Contact forces on a line: energy bounds for AAB, AAC and AABC with masses 1 : 2 : 4

Particles on a continuous line, at zero total momentum, have H = Σpᵢ²/2mᵢ − Σgᵢⱼ δ(xᵢ − xⱼ), with ħ = 1, masses m_A = 1, m_B = 2 and m_C = 4, and couplings g_AA = 1, g_AB = 1, g_AC = 2 and g_BC = 2. Like particles are bosons. Bound the bottom E of the spectrum of AAB, AAC and AABC, and test its stability.

Bounds given as decimals are rounded outwards (lower ones down, upper ones up), and decimal values of ε down. Percentages come from the printed numbers.

Pairs. If the kinetic energy is shared out as Σaᵢⱼpᵢⱼ², with pᵢⱼ conjugate to xᵢ − xⱼ, each attractive pair contributes at least −g²/4a. With μ the reduced mass, the naive a = 1/[2μ(N − 1)], for N particles, drops the pairs' overall motion, and Hall and Post's a = (mᵢ + mⱼ)/(2μΣm) does not. Their optimized version also mixes spectators' momenta into each pᵢⱼ (particles are numbered alphabetically). Percentages are gaps to the best upper bound, relative to its size.
For AAB, the attractive pairs AA and AB get a = (1/2, 3/8) and E ≥ −1/2 + 2 × (−2/3) = −11/6 (50%), or a = (1/2, 9/16) and E ≥ −1/2 + 2 × (−4/9) = −25/18 (14%). With p₁₂ = (p₁ − p₂)/2 and p₁₃ = (p₁ − p₃)/2 − (1/8)p₂, the shares can be a = (0.5867, 0.5289), rounded down, and E ≥ −1.372 (12%).
For AAC, the attractive pairs AA and AC get a = (1/2, 5/16) and E ≥ −1/2 + 2 × (−16/5) = −69/10 (63%), or a = (1/3, 25/48) and E ≥ −3/4 + 2 × (−48/25) ≥ −4.590 (8.5%). Optimizing gained nothing, once the mixing was rounded to simple fractions.
For AABC, the attractive pairs AA, AB, AC and BC get a = (1/3, 1/4, 5/24, 1/8) and E ≥ −3/4 + 2 × (−1) + 2 × (−24/5) − 8 = −407/20 (106%), or a = (1/4, 9/32, 25/64, 9/32) and E ≥ −1 + 2 × (−8/9) + 2 × (−64/25) − 32/9 = −859/75 (16%). With p₁₂ = (p₁ − p₂)/2, p₁₃ = (p₁ − p₃)/2 − (7/44)p₂ − (2/11)p₄, p₁₄ = (p₁ − p₄)/2 − (11/36)p₂ − (1/3)p₃ and p₃₄ = (p₃ − p₄)/2 − (1/5)(p₁ + p₂), the shares can be a = (0.27675, 0.21902, 0.41064, 0.30783), rounded down, and E ≥ −11.306 (14%).

Orderings. Cut space into the orderings of the particles, and split each contact's g into shares y and y′ for the two orderings that meet there. In one ordering, give the particles numbers u that step up by y from left to right. Completing the squares |∂ᵢΨ + 2mᵢuᵢΨ|², with Σmu shifted to 0, absorbs those shares and leaves the energy ε = −2[Σmu² − (Σmu)²/Σm], so E ≥ min ε. One choice is y = g/2. Another is Barta's, 2mᵢuᵢ = −∂ᵢ ln ψ for ψ = exp(−Σκᵢⱼ|xᵢ − xⱼ|) with κ = μg, and then ε is ψ's local energy. Mirror images are counted together.
For AAB, κ = 1/2 (AA) and 2/3 (AB).
ordering | ε for y = g/2 | 2mu from ψ | its ε
AAB | −11/8 | −7/6, −1/6, 4/3 | −41/36
ABA | −1 | −7/6, 0, 7/6 | −49/36
Halving is limited by AAB, where u = (0, 1/2, 1) and E ≥ −2[9/4 − (5/2)²/4] = −11/8 (13%). Barta's choice is limited by ABA, and gives E ≥ −49/36 (11%).
For AAC, κ = 1/2 (AA) and 8/5 (AC).
ordering | ε for y = g/2 | 2mu from ψ | its ε
AAC | −53/12 | −21/10, −11/10, 16/5 | −4.090
ACA | −4 | −21/10, 0, 21/10 | −4.410
Halving is limited by AAC, where u = (0, 1/2, 3/2) and E ≥ −2[37/4 − (13/2)²/6] = −53/12 (4.4%). Barta's choice is limited by ACA, and gives E ≥ −4.410 (4.3%).
For AABC, κ = 1/2 (AA), 2/3 (AB), 8/5 (AC) and 8/3 (BC).
ordering | ε for y = g/2 | 2mu from ψ | its ε
AABC | −143/16 | −83/30, −53/30, −4/3, 88/15 | −10.135
AACB | −167/16 | −83/30, −53/30, 8/15, 4 | −9.424
ABAC | −10 | −83/30, −8/3, −13/30, 88/15 | −10.002
ABCA | −143/16 | −83/30, −8/3, 8/3, 83/30 | −10.322
ACAB | −43/4 | −83/30, −8/3, 43/30, 4 | −9.744
BAAC | −191/16 | −4, −43/30, −13/30, 88/15 | −9.424
Halving is limited by BAAC, where u = (0, 1/2, 1, 2) and E ≥ −2[69/4 − (19/2)²/8] = −191/16 (21%). Barta's choice is limited by ABCA, and gives E ≥ −10.322 (4.4%).

Best shares. Maximizing min ε, with y + y′ ≥ g at each contact, is a convex problem, whose solution is rounded here. The last column compares its multipliers with the orderings' probabilities in the best one-term trial state shown below, each rounded so that they add up to 1. For AAB:
ordering | y | ε | probability
AAB | 0.5, 0.447 | −1.222 | 0.613 / 0.636
ABA | 0.553, 0.553 | −1.224 | 0.387 / 0.364
So E ≥ −1.224, and with six decimals in y, E ≥ −1.2223 (0.11%, 0.05 s).
For AAC:
ordering | y | ε | probability
AAC | 0.5, 0.972 | −4.233 | 0.558 / 0.568
ACA | 1.028, 1.028 | −4.228 | 0.442 / 0.432
So E ≥ −4.233, and with six decimals in y, E ≥ −4.22991 (0.019%, 0.01 s).
For AABC:
ordering | y | ε | probability
AABC | 0.5, 0.567, 1.033 | −9.897 | 0.148 / 0.146
AACB | 0.5, 0.971, 0.967 | −9.890 | 0.206 / 0.213
ABAC | 0.674, 0.433, 0.976 | −9.890 | 0.124 / 0.121
ABCA | 0.664, 1, 1.024 | −9.893 | 0.268 / 0.258
ACAB | 1.04, 1.029, 0.336 | −9.886 | 0.174 / 0.178
BAAC | 0.326, 0.5, 0.96 | −9.890 | 0.080 / 0.084
So E ≥ −9.897, and with six decimals in y, E ≥ −9.8907 (0.023%, 0.03 s).

Upper bounds. The state exp(−Σ c × gap between neighbours) is continuous if each rate c depends only on the two groups that the gap separates, and an ordering then has weight Π1/c, as does its mirror image.
For AAB, ψ has c = 7/6 (A|AB) and 4/3 (B|AA), and the weighted mean of its ε gives E ≤ −1.219. A sum of six such terms gives −1.2209 (0.06 s).
For AAC, ψ has c = 21/10 (A|AC) and 16/5 (C|AA), and the weighted mean of its unrounded ε gives E ≤ −4.228. A sum of six such terms gives −4.22910 (0.1 s).
For AABC, ψ has c = 83/30 (A|ABC), 4 (B|AAC), 88/15 (C|AAB), 68/15 (AA|BC) and 163/30 (AB|AC), and the weighted mean of its unrounded ε gives E ≤ −9.885. A sum of six such terms gives −9.8884 (2.2 s).

Result. The same method bounds the fragments, whose energies are the break-up thresholds. For AAB, −1.2223 ≤ E ≤ −1.2209. The thresholds obey E(AB) ≥ −1/3 and E(AA) ≥ −1/4, so AAB is stable by at least 0.88. For AAC, −4.22991 ≤ E ≤ −4.22910. The thresholds obey E(AC) ≥ −8/5 and E(AA) ≥ −1/4, so AAC is stable by at least 2.6. For AABC, −9.8907 ≤ E ≤ −9.8884. The thresholds obey E(ABC) ≥ −5.6105, E(AAC) ≥ −4.2300, E(BC) + E(AA) ≥ −2.9167 and E(AC) + E(AB) ≥ −1.9334, and the rest are no lower than the last, so AABC is stable by at least 4.2.